Handy–Bessis bounds for the well 0.25 exp(4x) + exp(3x) − 15 exp(2x) + 0.5 exp(−2x)

A particle on the whole line has H = p² + V, with V = 0.25 exp(4x) + exp(3x) − 15 exp(2x) + 0.5 exp(−2x) and ħ = 2m = 1. Bound the lowest level, E₀.

Bounds, including derived ones, are rounded outwards (lower ones down, upper ones up). Widths and widening factors come from the printed numbers.

In z = eˣ the potential is 0.25z⁴ + z³ − 15z² + 0.5z⁻², and a prime is d/dx = z d/dz. The lowest state has no node, so μₜ = ∫zᵗψ dx are the moments of a positive measure. For a test function h, (H − E)h = R with
  R = −h″ + (0.25z⁴ + z³ − 15z² + 0.5z⁻² − E)h.
At E = E₀, ∫Rψ dx = 0. Taking h = zᵗ for any integer t gives
  0.25μₜ₊₄ + μₜ₊₃ − 15μₜ₊₂ − [t² + E]μₜ + 0.5μₜ₋₂ = 0
With μ₀ = 1, in terms of E, μ₁, μ₋₁, μ₂, μ₋₂ and μ₃,
  μ₄ = 4E + 60μ₂ − 2μ₋₂ − 4μ₃
  μ₋₃ = 30μ₁ + 2μ₋₁ + 2Eμ₋₁ − 2μ₂ − 0.5μ₃
  μ₅ = −16E + 4μ₁ + 4Eμ₁ − 2μ₋₁ − 240μ₂ + 8μ₋₂ + 76μ₃
  μ₋₄ = 30 − 2μ₁ − 0.5μ₂ + 8μ₋₂ + 2Eμ₋₂

Their Hankel matrix must be positive, also when weighted by z. Where that fails, some h has R > 0, which the integral above forbids at E₀. At E = −100,
  h = 0.004z² − 0.077z + 0.56266 − 1.9685z⁻¹ + 3.5z⁻² − 3z⁻³ + z⁻⁴
  h″ = 0.016z² − 0.077z − 1.9685z⁻¹ + 14z⁻² − 27z⁻³ + 16z⁻⁴
  R = 0.001z⁶ − 0.01525z⁵ + 0.003665z⁴ + 1.225535z³ − 9.1494z² + 24.6545z + 1.018 − 148.92z⁻¹ + 321.28133z⁻² − 273.98425z⁻³ + 85.75z⁻⁴ − 1.5z⁻⁵ + 0.5z⁻⁶
R is positive for z > 0, with minimum 2.8×10⁻⁴ at z ≈ 4.12. As h > 0 too, the local energy E + R/h exceeds E, and E₀ > −100 (Barta).
At E = −80,
  h = 0.0004z³ − 0.012z² + 0.14326z − 0.8778 + 3.0057z⁻¹ − 5.94z⁻² + 6.7z⁻³ − 4z⁻⁴ + z⁻⁵
  h″ = 0.0036z³ − 0.048z² + 0.14326z + 3.0057z⁻¹ − 23.76z⁻² + 60.3z⁻³ − 64z⁻⁴ + 25z⁻⁵
  R = 0.0001z⁷ − 0.0026z⁶ + 0.017815z⁵ + 0.10381z⁴ − 2.246875z³ + 13.7757z² − 38.03276z + 24.57 + 133.27193z⁻¹ − 390.8789z⁻² + 462.20285z⁻³ − 258.97z⁻⁴ + 58.35z⁻⁵ − 2z⁻⁶ + 0.5z⁻⁷
R is positive for z > 0, with minimum 1.7×10⁻⁴ at z ≈ 5.17. Here h changes sign at z ≈ 2.61 and 5.66. Kept only where h < 0, so that hR < 0, the test function is a trial state of energy below E, so E₀ < −80.
The table has the best bounds found as more moments are used, each with an exactly checked h. Diagonalization guides the search for E. The interval's width is relative to the first excitation energy, E₁ − E₀ ≈ 33.4.

moments | matrix size | E₀ | width | seconds
z⁻³ to z³ | 4 | ≥ −114 | — | 0.02
z⁻⁴ to z⁴ | 5 | ≥ −113 | — | 0.03
z⁻⁵ to z⁵ | 6 | ≥ −106 | — | 0.04
z⁻⁶ to z⁶ | 7 | [−99, 15] | 3.4 | 0.09
z⁻⁷ to z⁷ | 8 | [−99, −85] | 0.42 | 0.06
z⁻⁸ to z⁸ | 9 | [−96.8, −89.1] | 0.23 | 0.07
z⁻¹⁰ to z¹⁰ | 11 | [−94.4, −91.9] | 0.075 | 0.1
z⁻¹² to z¹² | 13 | [−93.52, −92.80] | 0.022 | 0.2
z⁻¹⁴ to z¹⁴ | 15 | [−93.43, −93.18] | 0.0075 | 0.2
z⁻¹⁶ to z¹⁶ | 17 | [−93.270, −93.19] | 0.0024 | 0.4

With moments from z⁻¹⁰ to z¹⁰: leaving out the matrix weighted by z widens the interval to [−101, 21], by a factor of 49.

Let E* be the lowest level for V = 0.25 exp(4x) + exp(3x) − 7.5 exp(2x) + 0.5 exp(−2x). With test functions h,
  R = −h″ + (0.25z⁴ + z³ − 7.5z² + 0.5z⁻² − E)h
  0.25μₜ₊₄ + μₜ₊₃ − 7.5μₜ₊₂ − [t² + E]μₜ + 0.5μₜ₋₂ = 0
  μ₄ = 4E + 30μ₂ − 2μ₋₂ − 4μ₃
  μ₋₃ = 15μ₁ + 2μ₋₁ + 2Eμ₋₁ − 2μ₂ − 0.5μ₃
  μ₅ = −16E + 4μ₁ + 4Eμ₁ − 2μ₋₁ − 120μ₂ + 8μ₋₂ + 46μ₃
At E = −19,
  h = 4z² − 50z + 194 − 230z⁻¹ + 100z⁻² + z⁻⁴
  h″ = 16z² − 50z − 230z⁻¹ + 400z⁻² + 16z⁻⁴
  R = z⁶ − 8.5z⁵ − 31.5z⁴ + 511.5z³ − 1600z² + 925z + 2938.25 − 4164z⁻¹ + 1589.5z⁻² − 115z⁻³ + 53z⁻⁴ + 0.5z⁻⁶
R is positive for z > 0, with minimum 4.2 at z ≈ 2.67. Also h > 0, so E* > −19.
At E = 30,
  h = 10z² − 140z + 690 − 1220z⁻¹ + 320z⁻² − 30z⁻³ + z⁻⁴
  h″ = 40z² − 140z − 1220z⁻¹ + 1280z⁻² − 270z⁻³ + 16z⁻⁴
  R = 2.5z⁶ − 25z⁵ − 42.5z⁴ + 1435z³ − 6655z² + 13802.5z − 23124.75 + 37976z⁻¹ − 10542.5z⁻² + 560z⁻³ + 114z⁻⁴ − 15z⁻⁵ + 0.5z⁻⁶
R is positive for z > 0, with minimum 42 at z ≈ 4.12. Here h changes sign at z ≈ 0.136 and 3.54, so E* < 30.
Moments from z⁻¹⁶ to z¹⁶ put E* in [−13.689, −13.669], and E* − E₀ in [79.501, 79.601].